Gap of a frustration-free condensate with 4 modes

N bosons with annihilators a, b, c, d have the Hamiltonian H/N, where H = 2B₁†B₁ + B₂†B₂ + 3B₃†B₃ + 3B₄†B₄ + 2B₅†B₅ + 2B₆†B₆ and
B₁ = ab − ad
B₂ = ab − 2bc
B₃ = ac − 2bc
B₄ = b² − cd
B₅ = b² − d²
B₆ = bd − c²
Bound the least nonzero level Δ as N → ∞.

All bounds are rounded outwards (lower ones down, upper ones up). The percentage width comes from the printed bounds.

H is a sum of positive terms hᵢⱼ, one for each pair of particles. On monomials in the creation operators it acts by differentiation, and is an integer matrix. Two particles: H = [[3,0,−2,−2], [0,3,0,−6], [−2,0,2,0], [−2,−6,0,16]] on ab,ac,ad,bc; H = [[10,−3,−4], [−6,3,0], [−4,0,4]] on b²,cd,d²; H = [[2,−4], [−2,4]] on bd,c²; and H = 0 on any other pair. So a pair term has norm at most 18.573.

Upper bounds. A condensate φ on which every B vanishes has zero energy. Move one boson to an eigenvector of the weighted sum of ∇B∇Bᵀ/|φ|². That state is an eigenstate of H/N up to an error of order 1/√N, so each nonzero eigenvalue x is at least Δ. For example, by amplitudes a:b:c:d,
1:0:0:0 has [[0,0,0,0], [0,3,0,−2], [0,0,3,0], [0,−2,0,2]], x(x − 3)(x² − 5x + 2) = 0, so Δ ≤ (5 − √17)/2 ≤ 0.4385.
2:1:1:1 has [[4,−6,−2,0], [−6,42,−10,−20], [−2,−10,15,−1], [0,−20,−1,21]]/7, x(49x³ − 574x² + 1598x − 1172) = 0, so Δ ≤ 1.192.

Lower bounds. H² sums products of pair terms that coincide (≥ 0), share one particle (T) or are disjoint (R ≥ 0). If T + tR ≥ κH for n particles and some fixed t, averaging over the n-subsets of N particles gives T + tR(n − 3)/(N − 3) ≥ κH(N − 2)/(n − 2). For large N the left side is at most H², so Δ ≥ κ/(n − 2).

Lower bounds on Δ as n grows. Knabe's version uses only the n-particle gap ε and the pair term's norm, and the other columns are κ/(n − 2):
n | largest matrix | gap ε of H ≥ | Knabe (ε − 18.573)/(n − 2) | t = 0 | t = 1 | t = 100 | seconds
3 | 19 | 0.8207 | none | fails (≈ −9.4) | fails (≈ −9.4) | fails (≈ −9.4) | 0.02
4 | 34 | 1.292 | none | fails (≈ −5.2) | fails (≈ −4.7) | fails (≈ −0.75) | 0.02
5 | 55 | 1.675 | none | fails (≈ −3.7) | fails (≈ −3.2) | fails (≈ −0.26) | 0.03
7 | 119 | 2.399 | none | fails (≈ −2.4) | fails (≈ −1.8) | 0.128 | 0.07
10 | 285 | 3.546 | none | fails (≈ −1.5) | fails (≈ −1.0) | 0.355 | 0.3

So 0.355 ≤ Δ ≤ 0.4385, a width of 19% of the upper bound. A worst state (uncertified) at n = 10, t = 100 has mean composition 88:4:1:7%, against 100:0:0:0% for the best condensate above.